Magnetization curves of an Ising model on the flattened diamond lattice, with J₁, J₂, J₃, J₄ and J₅

The infinite flattened diamond lattice has sites (0,0,0), (1,1,1), repeated with periods (0,0,4), (2,0,2) and (0,2,2), with metric R² = 7x² + 7y² + z². Each site has a spin σ = ±1, and H = Σ J σᵢσⱼ, counting each pair once, with couplings labelled by symmetry class.

class | R² | example | pairs per site
1 | 15 | (0,0,0) to (1,1,1) | 2
2 | 16 | (0,0,0) to (0,0,4) | 1
3 | 23 | (0,0,0) to (−1,1,3) | 2
4 | 32 | (0,0,0) to (2,0,2) | 4
5 | 39 | (0,0,0) to (1,1,5) | 2

Bound the least energy per site E₀ at each magnetization M from 0 to 1, for (J₁, J₂, J₃, J₄, J₅) = (10, 10, 5, 8, 10), (20, 12, 15, 5, 14) and (−4, −2, 3, 3, 1).

With spatial averages M = ⟨σ⟩ and C = ⟨σᵢσⱼ⟩, the energy per site is E = 2J₁C₁ + J₂C₂ + 2J₃C₃ + 4J₄C₄ + 2J₅C₅. An inequality that holds in every state of a small cluster can be averaged over all the cluster's symmetry images. That makes it a linear constraint on these moments in any configuration, periodic or not. Below, a, b, c, … are the values on a cluster's sites, in order, and brackets give the classes of their pairs. Coexisting domains of two structures attain the chord between their points (M, E). Kanamori's method proves a chord to be E₀ by writing E minus the chord as a sum of nonnegative terms.

For (10, 10, 5, 8, 10), E = 20C₁ + 10C₂ + 10C₃ + 32C₄ + 20C₅. A search of periodic cells suggests these structures, with moments (M, C₁, C₂, C₃, C₄, C₅):
I: σ = −1 only where z ≡ 0, 1, 4, 7, 8 mod 10 (10-site cell); (0, −1/5, 1/5, 3/5, −3/5, −1); E = −176/5
II: σ = −1 only where z ≡ 0, 1, 4 mod 7 (14-site cell); (1/7, −1/7, 3/7, 3/7, −5/7, −5/7); E = −220/7
III: σ = −1 only where z ≡ 0 mod 3 (6-site cell); (1/3, −1/3, −1/3, 1, −1/3, −1/3); E = −52/3
IV: σ = −1 only where z ≡ 0 mod 6 (6-site cell); (2/3, 1/3, 1/3, 1/3, 1/3, 1/3); E = 92/3
V: σ = +1 everywhere; (1, 1, 1, 1, 1, 1); E = 92

On the pair a (0,0,0), b (1,1,5) [in class 5], L₁ = ⟨(1−a)(1−b)⟩ = 1 − 2M + C₅ ≥ 0.
On the triangle a (1,1,−3), b (0,0,0), c (2,0,2) [ab in class 3; bc in 4; ac in 5], ⟨(a+b+c)²⟩ = 3 + 2C₃ + 2C₄ + 2C₅ ≥ 1, as the sum is odd, so L₂ = 1 + C₃ + C₄ + C₅ ≥ 0.
On (0,0,0), (2,0,2), (0,0,4) [ac in 2; ab, bc in 4], (a+b+c)² ≥ 1 gives L₃ = 1 + C₂ + 2C₄ ≥ 0.
On (0,0,0), (1,1,1), (0,0,4) [ab in 1; ac in 2; bc in 3], (a+b−c)² ≥ 1 gives L₄ = 1 + C₁ − C₂ − C₃ ≥ 0.
On a (1,−1,−1), b (0,0,0), c (1,1,1), d (2,0,2), e (0,0,4) [ab, bc, cd in 1; be in 2; ad, ce in 3; ac, bd, de in 4; ae in 5], ⟨(a+b+c+d+e)²⟩ = 5 + 6C₁ + 2C₂ + 4C₃ + 6C₄ + 2C₅ ≥ 1, so L₅ = 2 + 3C₁ + C₂ + 2C₃ + 3C₄ + C₅ ≥ 0.
Chord I–II is exact, as E − ((132/5)M − 176/5) = (66/5)L₁ + L₂ + (34/5)L₃ + (13/5)L₄ + (29/5)L₅ ≥ 0.
On (0,0,0), (2,0,2) [in class 4], L₆ = ⟨(1−a)(1−b)⟩ = 1 − 2M + C₄ ≥ 0.
On the tetrahedron a (0,0,−4), b (2,0,−2), c (0,0,0), d (1,1,1) [cd in 1; ac in 2; bd in 3; ab, bc in 4; ad in 5], ⟨(a+b+c+d−1)²⟩ = 5 − 8M + 2C₁ + 2C₂ + 2C₃ + 4C₄ + 2C₅ ≥ 1, so L₇ = 2 − 4M + C₁ + C₂ + C₃ + 2C₄ + C₅ ≥ 0.
Chord II–III is exact, as E − (74M − 42) = 5L₁ + 5L₄ + 2L₆ + 15L₇ ≥ 0.
On (0,0,0), (0,0,4) [in class 2], L₈ = ⟨(1−a)(1−b)⟩ = 1 − 2M + C₂ ≥ 0.
On (0,0,0), (1,1,1) [in class 1], L₉ = ⟨(1−a)(1−b)⟩ = 1 − 2M + C₁ ≥ 0.
On a (1,−1,−1), b (0,0,0), c (1,1,1), d (2,0,2), e (1,−1,3), f (0,0,4) [ab, bc, cd, de, ef in 1; ae, bf in 2; ad, be, cf in 3; ac, bd, ce, df in 4; af in 5], ⟨(a+b+c+d+e+f−3)²⟩ = 15 − 36M + 10C₁ + 4C₂ + 6C₃ + 8C₄ + 2C₅ ≥ 1, so L₁₀ = 7 − 18M + 5C₁ + 2C₂ + 3C₃ + 4C₄ + C₅ ≥ 0.
Chord III–IV is exact, as E − (144M − 196/3) = (50/3)L₁ + (56/3)L₆ + (10/3)L₈ + (10/3)L₉ + (10/3)L₁₀ ≥ 0.
On (0,0,0), (−1,1,3) [in class 3], L₁₁ = ⟨(1−a)(1−b)⟩ = 1 − 2M + C₃ ≥ 0.
Chord IV–V is exact, as E − (184M − 92) = 20L₁ + 32L₆ + 10L₈ + 20L₉ + 10L₁₁ ≥ 0.

So in a field, with energy E − hM, M = 0 for 0 < h < 132/5, M = 1/7 for 132/5 < h < 74, M = 1/3 for 74 < h < 144, M = 2/3 for 144 < h < 184 and M = 1 for h > 184. A linear program at fixed M also bounds E₀, starting from the range that the one-site moment leaves each term alone (Fréchet's inequalities). The table gives its bound at the M of I, II, III and IV as larger clusters are admitted, and the worst gap there, relative to the 176/5 by which I beats a random arrangement with the same M, which has E = 0.

M | 0 | 1/7 | 1/3 | 2/3 | gap
each term alone (Fréchet) | −92 | −460/7 | −92/3 | 92/3 | 161%
plus L on ≤ 3 sites | −152/3 | −892/21 | −92/3 | 92/3 | 44%
plus L on ≤ 4 sites | −41 | −220/7 | −52/3 | 92/3 | 16%
plus L on ≤ 5 sites | −176/5 | −220/7 | −52/3 | 92/3 | 0
plus L on ≤ 6 sites | −176/5 | −220/7 | −52/3 | 92/3 | 0

For (20, 12, 15, 5, 14), E = 40C₁ + 12C₂ + 30C₃ + 20C₄ + 28C₅. The candidates are:
VI: σ = −1 only where x ≡ 1 mod 2 (2-site cell); (0, −1, 1, −1, 1, −1); E = −66
VII: σ = −1 only where z ≡ 1, 3 mod 6 (6-site cell); (1/3, −1/3, 1/3, −1/3, 1/3, −1/3); E = −22
VIII: σ = −1 only where x + y − z ≡ 1 mod 8 (4-site cell); (1/2, 0, 0, 0, 1/2, 0); E = 10
IV: M = 2/3, E = 130/3
V: M = 1, E = 130

On the tetrahedron a (2,0,−2), b (0,0,0), c (1,1,1), d (1,−1,3) [bc in 1; ac, bd in 3; ab, cd in 4; ad in 5], ⟨(a+b+c+d−1)²⟩ = 5 − 8M + 2C₁ + 4C₃ + 4C₄ + 2C₅ ≥ 1, so L₁₂ = 2 − 4M + C₁ + 2C₃ + 2C₄ + C₅ ≥ 0.
On the parallelogram a (0,0,0), b (1,1,1), c (0,0,4), d (1,1,5) [ab, cd in 1; ac, bd in 2; bc in 3; ad in 5], ⟨(a+b+c+d−1)²⟩ = 5 − 8M + 4C₁ + 4C₂ + 2C₃ + 2C₅ ≥ 1, so L₁₃ = 2 − 4M + 2C₁ + 2C₂ + C₃ + C₅ ≥ 0.
Chord VI–VII is exact, as E − (132M − 66) = 12L₁ + 18L₉ + 4L₁₁ + 10L₁₂ + 6L₁₃ ≥ 0.
Chord VII–VIII is exact, as E − (192M − 86) = 22L₁ + 13L₉ + 5L₁₀ + 14L₁₁ + L₁₃ ≥ 0.
Chord VIII–IV is exact, as E − (200M − 90) = 23L₁ + 2L₈ + 15L₉ + 5L₁₀ + 15L₁₁ ≥ 0.
Chord IV–V is exact, as E − (260M − 130) = 28L₁ + 20L₆ + 12L₈ + 40L₉ + 30L₁₁ ≥ 0.
So M = 0 for 0 < h < 132, M = 1/3 for 132 < h < 192, M = 1/2 for 192 < h < 200, M = 2/3 for 200 < h < 260 and M = 1 for h > 260.

For (−4, −2, 3, 3, 1), E = −8C₁ − 2C₂ + 6C₃ + 12C₄ + 2C₅. The candidates are:
IX: σ = −1 only where z ≡ 0, 1 mod 4 (4-site cell); (0, 0, 1, 0, −1, 0); E = −14
X: σ = −1 only where z ≡ 0, 1 mod 5 (10-site cell); (1/5, 1/5, 1/5, −3/5, −3/5, 1); E = −54/5
XI: σ = −1 only where z ≡ 0, 1 mod 7 (14-site cell); (3/7, 3/7, −1/7, −1/7, −1/7, −1/7); E = −6
V: M = 1, E = 10

On a (1,−1,−1), b (0,0,0), c (1,1,1), d (2,0,2), e (1,−1,3), f (0,0,4), add these lines, whose means follow the arrows:
  −(a + c + d + f) → −4M
  −(ab + bc + de + ef) → −4C₁
  −(ae + bf) → −2C₂
  ad + be + cf → 3C₃
  ac + df → 2C₄
  af → C₅
Over 2⁶ states the least sum is −4, so L₁₄ = 4 − 4M − 4C₁ − 2C₂ + 3C₃ + 2C₄ + C₅ ≥ 0.
Chord IX–X is exact, as E − (16M − 14) = 2L₃ + 4L₆ + 2L₁₄ ≥ 0.
On (0,0,0), (1,1,1), (2,0,2) [ab, bc in 1; ac in 4], (a−b+c)² ≥ 1 gives L₁₅ = 1 − 2C₁ + C₄ ≥ 0.
Chord X–XI is exact, as E − (21M − 15) = (11/2)L₆ + L₁₁ + L₁₂ + L₁₄ + (5/2)L₁₅ ≥ 0.
Chord XI–V is exact, as E − (28M − 18) = 8L₆ + 2L₈ + 2L₁₄ ≥ 0.
So M = 0 for 0 < h < 16, M = 1/5 for 16 < h < 21, M = 3/7 for 21 < h < 28 and M = 1 for h > 28. At M = 0 the linear program's bound, with Fréchet's inequalities always kept, drops from −14 to −100/7 without L₃ and −15 without L₁₄. No other single L matters there.

The searches whose results were kept took 0.2 s, with candidate clusters and inequalities already listed.